Free energy of the hard-core lattice gas on the square lattice

The infinite square lattice has a site at each integer (x,y). Bonds join sites that differ by (1,0) or (0,1). Each site holds n = 0 or 1 particles. The Boltzmann weight has a factor (1 − nᵢnⱼ) for each bond and (1/2)^nᵢ for each site. Bound κ = lim Z^(1/N), where Z sums these weights on a rectangle of N sites with free boundaries. The free energy per site is −kT ln κ.

Bounds are rounded outwards (lower ones down, upper ones up), and the gaps between them come from the printed numbers.

Let λₙ and μₙ be the growth factors of Z per row on an open strip and on a cylinder, with rows of n sites. Building Z column by column instead uses a matrix S that is symmetric, because the weights are mirror symmetric. Rayleigh's principle for S, with half of a strip as trial vector, gives κ^(n−m) ≥ λₙ/λₘ for odd m < n, and tr Sⁿ gives κⁿ ≤ μₙ for even n (Calkin–Wilf).

Each growth factor is the top eigenvalue of a transfer matrix T. Rows equivalent under spatial symmetry form one class. Entry (i, j) sums the weights of all rows of class j that can follow one of class i. Rows that are forbidden, or that nothing can follow, are left out.

Strip of 1, on 0, 1: 2T = [2 1; 2 0], so λ₁ = (1 + √3)/2 ≈ 1.3660.
Strip of 2, on 00, 01: 2T = [2 2; 2 1], so λ₂ = (3 + √17)/4 ≈ 1.7808. Closing it changes nothing, so μ₂ = λ₂.
Strip of 3, on 000, 001, 010, 101: 4T = [4 4 2 1; 4 2 2 0; 4 4 0 1; 4 0 2 0] maps (18, 14, 15, 11) to (169, 130, 139, 102), so 139/15 ≤ 4λ₃ ≤ 169/18. Numerically, λ₃ ≈ 2.3332.
Cylinder of 3, on 000, 001: 2T = [2 3; 2 2], so μ₃ = (2 + √6)/2 ≈ 2.2247.
Strip of 4, on 0000, 0001, 0010, 0101, 1001: 4T = [4 4 4 2 1; 4 2 4 1 0; 4 4 2 1 1; 4 2 2 1 0; 4 0 4 0 0] maps (22, 17, 18, 14, 13) to (269, 208, 219, 172, 160), so 219/18 ≤ 4λ₄ ≤ 160/13. Numerically, λ₄ ≈ 3.0552.
Cylinder of 4, on 0000, 0001, 0101: 4T = [4 8 2; 4 6 1; 4 4 1] has the characteristic factor x³ − 11x² − 10x + 8, so μ₄ ≈ 2.9476.
Strip of 5, on 00000, 00001, 00010, 00100, 00101, 01001, 01010, 10001, 10101: 8T = [8 8 8 4 4 4 2 2 1; 8 4 8 4 2 2 2 0 0; 8 8 4 4 4 2 0 2 1; 8 8 8 0 0 4 2 2 0; 8 4 8 0 0 2 2 0 0; 8 4 4 4 2 2 0 0 0; 8 8 0 4 4 0 0 2 1; 8 0 8 4 0 0 2 0 0; 8 0 8 0 0 0 2 0 0] maps (22, 17, 18, 18, 14, 14, 15, 13, 11) to (707, 546, 577, 568, 446, 444, 477, 422, 350), so 568/18 ≤ 8λ₅ ≤ 422/13. Numerically, λ₅ ≈ 4.0009.
Strip of 6, on 000000, 000001, 000010, 000100, 000101, 001001, 001010, 010001, 010010, 010101, 100001, 100101: 8T = [8 8 8 8 4 4 4 4 2 2 2 2; 8 4 8 8 2 2 4 2 2 1 0 0; 8 8 4 8 4 4 2 2 0 1 2 2; 8 8 8 4 2 2 2 4 2 1 2 1; 8 4 8 4 2 0 2 2 2 1 0 0; 8 4 8 4 0 2 2 2 2 0 0 0; 8 8 4 4 2 2 2 2 0 1 2 1; 8 4 4 8 2 2 2 2 0 1 0 0; 8 8 0 8 4 4 0 0 0 0 2 2; 8 4 4 4 2 0 2 2 0 1 0 0; 8 0 8 8 0 0 4 0 2 0 0 0; 8 0 8 4 0 0 2 0 2 0 0 0] maps (27, 21, 22, 22, 17, 17, 18, 17, 18, 14, 16, 13) to (1134, 876, 926, 915, 718, 704, 757, 716, 754, 594, 676, 552), so 704/17 ≤ 8λ₆ ≤ 552/13. Numerically, λ₆ ≈ 5.2393.
Cylinder of 6, on 000000, 000001, 000101, 001001, 010101: 8T = [8 24 12 6 2; 8 20 8 4 1; 8 16 6 2 1; 8 16 4 4 0; 8 12 6 0 1] maps (54, 44, 36, 35, 30) to (2190, 1770, 1452, 1420, 1206), so 1206/30 ≤ 8μ₆ ≤ 1420/35. Numerically, μ₆ ≈ 5.0441.
Cylinder of 8, on 00000000, 00000001, 00000101, 00001001, 00010001, 00010101, 00100101, 01010101: 16T = [16 64 32 32 16 16 16 2; 16 56 24 24 12 10 10 1; 16 48 20 16 8 8 6 1; 16 48 16 20 8 4 8 0; 16 48 16 16 12 8 4 1; 16 40 16 8 8 8 2 1; 16 40 12 16 4 2 6 0; 16 32 16 0 8 8 0 1] maps (11, 9, 7, 7, 7, 6, 6, 5) to (1514, 1225, 1005, 988, 993, 825, 808, 685), so 808/6 ≤ 16μ₈ ≤ 1005/7. Numerically, μ₈ ≈ 8.6487.

Each eigenvalue lies between a Rayleigh quotient and the largest ratio (Tv)ᵢ/vᵢ of a positive vector (Collatz–Wielandt), and what follows uses those enclosures unrounded, or the exact values. The table takes the best m, and gives the least gap so far in ln κ over the estimated entropy, Δ ≈ 0.389 per site.
n | m | κ ≥ | κ ≤ | gap/Δ | time
2 | 1 | 1.3036 | 1.3345 | 6.0% | <0.01 s
3 | 1 | 1.3069 | – | 5.4% | <0.01 s
4 | 3 | 1.30946 | 1.31030 | 0.16% | <0.01 s
5 | 3 | 1.30950 | – | 0.16% | <0.01 s
6 | 5 | 1.309537 | 1.309575 | 0.0075% | <0.01 s
7 | 5 | 1.309538 | – | 0.0073% | <0.01 s
8 | 7 | 1.3095385 | 1.3095407 | 0.00043% | <0.01 s
9 | 7 | 1.3095385 | – | 0.00043% | <0.01 s
10 | 9 | 1.30953852 | 1.30953867 | 2.9×10⁻⁵% | 0.01 s
11 | 9 | 1.30953852 | – | 2.9×10⁻⁵% | <0.01 s
12 | 11 | 1.3095385288 | 1.3095385384 | 1.9×10⁻⁶% | 0.04 s

Parity matters here: λ₃/λ₂ = 1.31019 exceeds κ and μ₃^(1/3) = 1.3054 is below κ.

Altogether 0.2696748070 ≤ ln κ ≤ 0.2696748144. With all weights raised to the powers 1 ∓ 0.0002, μ₁₂ gives κ ≤ 1.3095697369 and κ ≤ 1.3095073425. As ln κ is convex in that power, chords to κ ≥ 1.3095385288 bound its slope, the mean log weight per site: −0.119156 ≤ ⟨ln w⟩ ≤ −0.119075. So the entropy has 0.388749 ≤ ln κ − ⟨ln w⟩ ≤ 0.388831.